Ranking 4 shapes of H₆⁵⁺

Shape I: Sites 1–6 are fixed in the xy plane at (0,0), (0,1), (1,1), (1,2), (2,0) and (2,1), in units of 1.8.
Shape II: Sites 1–6 are fixed in the xy plane at (0,0), (0,1), (1,0), (1,1), (2,1) and (3,1), in units of 1.8.
Shape III: Sites 1–6 are fixed in the xy plane at (0,0), (1,0), (1,1), (2,1), (2,2) and (3,2), in units of 1.8.
Shape IV: Sites 1–6 are fixed in the xy plane at (0,1), (1,0), (1,1), (2,0), (2,1) and (3,1), in units of 1.8.
Each site holds a proton. An electron in ℝ³ has H = −½Δ − Σ Zᵢ/rᵢ in atomic units, Zᵢ being the 6 charges and rᵢ its distances to them. How do I, II, III and IV rank by the ground energy E, and by E + U with the nuclear repulsion U?

Bounds are rounded outwards (lower ones down, upper ones up). Differences and the percentage come from the printed bounds.

First, each one's point group, its repulsion, and the upper bound from an atomic orbital exp(−Zᵢrᵢ) on the best site:
I (C₂v): U = 5/1.8 + 4/√6.48 + 2/3.6 + 4/√16.2 is in [5.89848, 5.89849]. Site 3 feels the potential 3/1.8 + 2/2.55 ≈ 2.45, and gives E ≤ −2.80.
II (Cs): U = 6/1.8 + 3/√6.48 + 2/3.6 + 2/√16.2 + 1/5.4 + 1/√32.4 is in [5.92517, 5.92518]. Site 4 feels the potential 3/1.8 + 1/2.55 + 1/3.6 ≈ 2.34, and gives E ≤ −2.70.
III (C₂h): U = 5/1.8 + 4/√6.48 + 3/√16.2 + 2/√25.92 + 1/√42.12 is in [5.64140, 5.64141]. Site 3 feels the potential 2/1.8 + 2/2.55 + 1/4.02 ≈ 2.14, and gives E ≤ −2.54.
IV (C₂v): U = 6/1.8 + 4/√6.48 + 2/3.6 + 2/√16.2 + 1/5.4 is in [6.14232, 6.14233]. Site 3 feels the potential 3/1.8 + 1/2.55 + 1/3.6 ≈ 2.34, and gives E ≤ −2.70.

By Lieb's monotonicity theorem, E can't fall if none of the 15 distances shrinks.
E(IV) ≤ E(III): sending IV's sites 1–6 to III's 1, 3, 2, 4, 5, 6 stretches R₁₅ from 3.6 to 5.09, R₁₆ from 5.4 to 6.49, R₃₅ from 1.8 to 4.02 and R₃₆ from 3.6 to 5.09.

Write E = −k²/2. Relative to −½Δ + k²/2, each k/rᵢ has the eigenvalue 1/n on the nth shell of Sturmians (hydrogen orbitals with exponent k) about its site. Raising these to 1/(N+1) past shell N can only strengthen the attraction, and dropping them only weaken it, so finite matrices enclose E (Birman–Schwinger). The table has these enclosures, and how many of the 6 pairs they order.
N | I | II | III | IV | by E | by E+U | time
2 | [−3.80, −1.81] | [−3.82, −1.89] | [−3.79, −1.75] | [−3.84, −1.94] | 0 | 0 | 50 ms
4 | [−3.02, −2.70] | [−3.07, −2.65] | [−2.94, −2.47] | [−3.13, −2.78] | 0 | 0 | 50 ms
6 | [−2.968, −2.921] | [−2.98, −2.87] | [−2.84, −2.73] | [−3.064, −3.004] | 5 | 5 | 0.1 s
8 | [−2.959, −2.940] | [−2.964, −2.936] | [−2.824, −2.793] | [−3.054, −3.033] | 5 | 6 | 0.4 s
10 | [−2.9557, −2.9458] | [−2.960, −2.947] | [−2.820, −2.805] | [−3.051, −3.040] | 5 | 6 | 1.6 s

N = 10 leaves open I/II in E. The ground state is invariant under its point group, and the same shells give a floor ρ under the second invariant level. So an invariant Gaussian trial function with variance σ² has Temple's E ≥ ⟨H⟩ − σ²/(ρ − ⟨H⟩).
I: 284 functions (10 s) give E ≤ ⟨H⟩ ≤ −2.952066 and σ² ≤ 7.98×10⁻⁵; with ρ = −2.3, E(I) ≥ −2.952066 − 7.98×10⁻⁵/0.652066 ≥ −2.95219.
II: 492 functions (15 s) give E ≤ ⟨H⟩ ≤ −2.955099 and σ² ≤ 8.34×10⁻⁵; with ρ = −2.49, E(II) ≥ −2.955099 − 8.34×10⁻⁵/0.465099 ≥ −2.95528.

With the best bounds above, the differences in E are II − IV in [0.084, 0.096], I − II in [0.00290, 0.00322] and III − I in [0.132, 0.148]. So IV < II < I < III. The widest enclosure is 6.8% of the least difference between IV and III, 0.22. The single orbitals wrongly put I below II and I below IV. The differences in E + U are I − III in [0.109, 0.126], II − I in [0.02346, 0.02380] and IV − II in [0.121, 0.133]. So III < I < II < IV.